A four-state model of the quadrupole moment Θ_xx of 1,2-azaborine, bounded by hand

1,2-Azaborine, C₄H₆BN, is the planar ring NH–BH–CH–CH–CH–CH, numbered 1 to 6 in that order. The ring atoms lie on a circle in the yz plane, with z pointing from its centre to N1 and numbers increasing from +z towards +y, and outside bonds are radial. It has N1–B2 = 1.44, B2–C3 = 1.52, C3–C4 = 1.38, C4–C5 = 1.42, C5–C6 = 1.37, C6–N1 = 1.36, N–H = 1.01, B–H = 1.19 and C–H = 1.09 Å. Take the Coulomb Hamiltonian Ĥ of 6 π electrons (36 more are frozen) in 6 orbitals: π₁² π₂² π₃² of Hartree–Fock (RHF) in cc-pVDZ, and the 3 virtual π combinations closest to the STO-3G space. A is the quadrupole moment Θ_xx, ½Σq(3x² − r²) over all charges q, about the centre of nuclear charge (in ea₀²).

Keep only the RHF determinant Φ and the normalized parts π₃² → π₄² of ĤΦ, π₁ → π₄ of AΦ and π₂² → π₄² of ĤΦ. In that order, rounding defines a finite model. With rows separated by semicolons, the energy above Φ's, in 0.01 Eh, is
H = [0, 6, 0, 7; 6, 60, 5, 5; 0, 5, 53, −8; 7, 5, −8, 74],
and A = −5.245 + 0.1B, with
B = [0, 0, 4, 0; 0, 19, 0, 0; 4, 0, 13, 0; 0, 0, 0, 18].
Enclose ⟨B⟩ in the lowest eigenvector ψ of H, whose eigenvalue is E₀. Bounds are rounded outwards.

The bounds on s² and 2sΔ, and the second proof's energy U, are rounded up before they are used. Widths and the percentage come from the printed numbers.

Without its first row and column, H has Gershgorin discs that start at 60 − 5 − 5 = 50, 53 − 5 − 8 = 40 and 74 − 5 − 8 = 61. By interlacing, its second eigenvalue is at least β = 40. The discs of B give −4 ≤ B ≤ 19. A trial vector with mean energy U and variance σ² is within an angle of ψ whose sine s obeys s² ≤ σ²/(σ² + (β − U)²). If B has mean b and variance Δ² in it, splitting ψ along and across it gives b − 2sΔ − s²(b + 4) ≤ ⟨B⟩ ≤ b + 2sΔ + s²(19 − b).

Φ itself has U = b = 0, σ² = 6² + 7² = 85 and Δ² = 4² = 16. So s² ≤ 85/(85 + 40²) ≈ 0.0505, 2sΔ ≤ 1.80, and ⟨B⟩ lies in [−2.1, 2.8].

First-order perturbation theory gives (1, −6/60, 0/53, −7/74), and 20 times that rounds to v = (20, −2, 0, −2). Then v·v = 408, Hv = (−26, −10, 6, −18) and Bv = (0, −38, 80, −36), so U = −464/408 ≈ −1.13725, σ² = 1136/408 − U² ≈ 1.4910, b = 148/408 ≈ 0.363 and Δ² = 9140/408 − b² ≈ 22.27. So s² ≤ 1.4910/(1.4910 + 41.137²) ≈ 0.000881, 2sΔ ≤ 0.281, and ⟨B⟩ lies in [0.07, 0.67].

Correcting each entry but the first by its residual over H_ii − U gives (20, −2 + 12.3/61.1, −6/54.1, −2 + 20.3/75.1), and 5 times that rounds to v = (100, −9, −1, −9). Then v·v = 10163, Hv = (−117, 10, −26, −3) and Bv = (−4, −171, 387, −162), so U = −11737/10163 ≈ −1.1548755, σ² = 14474/10163 − U² ≈ 0.090448, b = 2210/10163 ≈ 0.217 and Δ² = 205270/10163 − b² ≈ 20.15. So s² ≤ 0.090448/(0.090448 + 41.155²) ≈ 5.34×10⁻⁵, 2sΔ ≤ 0.0657, and ⟨B⟩ lies in [0.15, 0.29].

A second proof needs no gap. If H + λB − L is positive, its mean in ψ gives λ⟨B⟩ ≥ L − E₀ ≥ L − U, with U = −1.1548 from the last v. Each L is just under the lowest eigenvalue of H + λB, found numerically, at the best of 12 round λ of each sign. For λ = 0.1 and L = −1.1349 that matrix is [1.1349, 6, 0.4, 7; 6, 63.0349, 5, 5; 0.4, 5, 55.4349, −8; 7, 5, −8, 76.9349]. Eliminating from the last row up, exactly but shown rounded, leaves [0.498, 5.54507, 1.12789; 5.54507, 62.70995, 5.51992; 1.12789, 5.51992, 54.60303], then [0.4747, 5.43105; 5.43105, 62.15193], and finally 0.4747 − 5.43105²/62.15193 ≈ 0.0001. All pivots are positive, so ⟨B⟩ ≥ (−1.1349 + 1.1548)/0.1 = 0.199.

For λ = −0.1 and L = −1.1858 that matrix is [1.1858, 6, −0.4, 7; 6, 59.2858, 5, 5; −0.4, 5, 52.8858, −8; 7, 5, −8, 73.3858]. Eliminating from the last row up, exactly but shown rounded, leaves [0.5181, 5.52307, 0.36309; 5.52307, 58.94513, 5.54506; 0.36309, 5.54506, 52.0137], then [0.51556, 5.48436; 5.48436, 58.35399], and finally 0.51556 − 5.48436²/58.35399 ≈ 0.0001. All pivots are positive, so ⟨B⟩ ≤ (−1.1858 + 1.1548)/(−0.1) = 0.31.

The second proof's interval is 1.3 times narrower than the first proof's best. Together they put ⟨B⟩ in [0.199, 0.29], and this model's ⟨A⟩ in [−5.2251, −5.216] ea₀². Diagonalization (uncertified) gives E₀ = −1.1566, a second eigenvalue of 47.1 against β = 40, and ⟨B⟩ = 0.254, of whose size the width is 36%. With all ¹A′ states of these orbitals, ⟨A⟩ would be −5.12; the bounds cover neither the truncation nor the rounding.